Bounds on the addition energy of a ring of 9 sites in the Hubbard model

The nine sites have one orbital each, and the nine bonds are 1–2–…–9 and 1–9. The Hamiltonian is H = −t Σ hᵢⱼ + U Σ nᵢ↑nᵢ↓, where hᵢⱼ = Σσ (c†ᵢσ cⱼσ + h.c.) hops along a bond. Here t = 1 and U = 2, so energies are in units of t.

E(N) is the lowest energy of this finite lattice model with N electrons and any spin. We bound Δ = E(8) + E(6) − 2E(7).

Bounds are rounded outwards (lower ones down, upper ones up). Differences and percentages come from the printed numbers.

The one-electron levels are −2, −1.5321 (twice), −0.3473 (twice), 1 (twice) and 1.8794 (twice), so seven free electrons leave an open shell, with one in the two orbitals at −0.3473.

energy | N = 6 | N = 7 | N = 8 | second difference
free electrons | −10.1284 | −10.4757 | −10.8230 | 0.0000
least interaction energy | 0 | 0 | 0 | 0
best determinant found (upper bounds) | −8.128 | −7.839 | −7.506 | 0.044
Lanczos vector (upper bounds) | −8.541 | −8.310 | −8.005 | 0.074

The Lanczos vectors have spins 0, 1/2 and 1. To prove Δ > 0, lower bounds on E(6) and E(8) must add up to more than 2×(−8.310) = −16.620. For each N we minimize ⟨H⟩ over moments for which ⟨A†B⟩ is a positive semidefinite matrix and ⟨A†(Σnᵢ − N)⟩ = 0, averaging over the 18 permutations of the sites that preserve H, and verify the dual solution in interval arithmetic. For N = 7 every multiplet has a member with total Sᶻ = ½, so that is fixed too. At odd N, operators that lead to an impossible sector are set to annihilate the state. Rung 0 draws A and B from 1, cᵢσ, nᵢ, nᵢ↑nᵢ↓, cᵢ↑cᵢ↓ and the spins Sᵢ, and each later rung adds a family, all together with adjoints, spin-rotated images and i ↔ j.

rung | added | most moments | seconds | E(6) ≥ | E(7) ≥ | E(8) ≥ | Δ ≥ | Δ ≤
0 | – | 43 | 0.1 | −10.129 | −10.476 | −10.823 | −4.332 | 4.406
1 | nᵢ↓cᵢ↑ on the 9 sites | 59 | 0.1 | −8.886 | −8.909 | −8.743 | −1.009 | 1.272
2 | Sᶻᵢcⱼ↑ + S⁻ᵢcⱼ↓ on the 9 bonds | 112 | 0.3 | −8.655 | −8.593 | −8.376 | −0.411 | 0.640
3 | Sᶻᵢcₖ↑ + S⁻ᵢcₖ↓ on the 9 pairs i, k two bonds apart | 197 | 0.6 | −8.618 | −8.518 | −8.305 | −0.303 | 0.490
4 | c†ᵢσ cⱼσ′ and cᵢσ cⱼσ′ on the 9 bonds | 273 | 0.9 | −8.616 | −8.515 | −8.305 | −0.301 | 0.484
5 | c†ⱼ↓cᵢ↑cᵢ↓ on the 9 bonds | 368 | 1.3 | −8.603 | −8.499 | −8.291 | −0.274 | 0.452
6 | nᵢcⱼ↑ on the 9 bonds | 488 | 2.2 | −8.584 | −8.473 | −8.262 | −0.226 | 0.400
7 | the spin-½ parts of c†cc, one factor per site, on the 9 connected triples | 966 | 12 | −8.561 | −8.396 | −8.152 | −0.093 | 0.246

No rung decides the sign of Δ, which the trial states put at 0.074. The last brackets on the three energies are 0.020, 0.086 and 0.147 wide, which makes that on Δ 0.339 wide, or 458% of the trial states' |Δ|.

Rung 7 gives these bounds when it is told less about the sector.

rung 7 with | E(6) ≥ | E(7) ≥ | E(8) ≥ | Δ ≥ | Δ ≤
no condition on Sᶻ | −8.561 | −8.439 | −8.152 | −0.093 | 0.332
only ⟨Σnᵢ⟩ = N | −8.561 | −8.440 | −8.152 | −0.093 | 0.334

These are some of the last rung's uncertified moments, with the symmetry-averaged trial states' in brackets.

moment | N = 6 | N = 7 | N = 8
⟨n₁⟩ | 0.667 (0.667) | 0.778 (0.778) | 0.889 (0.889)
Σ⟨nᵢ↑nᵢ↓⟩ | 0.595 (0.613) | 0.787 (0.852) | 1.056 (1.149)

Around other electron numbers, rung 7 gives:

N | E(N) ≥ | E(N) ≤ | Δ ≥ | trial Δ | Δ ≤
3 | −5.322 | −5.249 | – | – | –
4 | −6.641 | −6.576 | 0.183 | 0.310 | 0.440
5 | −7.647 | −7.593 | −0.016 | 0.069 | 0.177
6 | −8.561 | −8.541 | 1.039 | 1.179 | 1.219
7 | −8.396 | −8.310 | −0.093 | 0.074 | 0.246
8 | −8.152 | −8.005 | 0.102 | 0.309 | 0.603
9 | −7.512 | −7.391 | 0.075 | 0.250 | 0.492
10 | −6.555 | −6.527 | 1.112 | 1.311 | 1.367
11 | −4.430 | −4.352 | – | – | –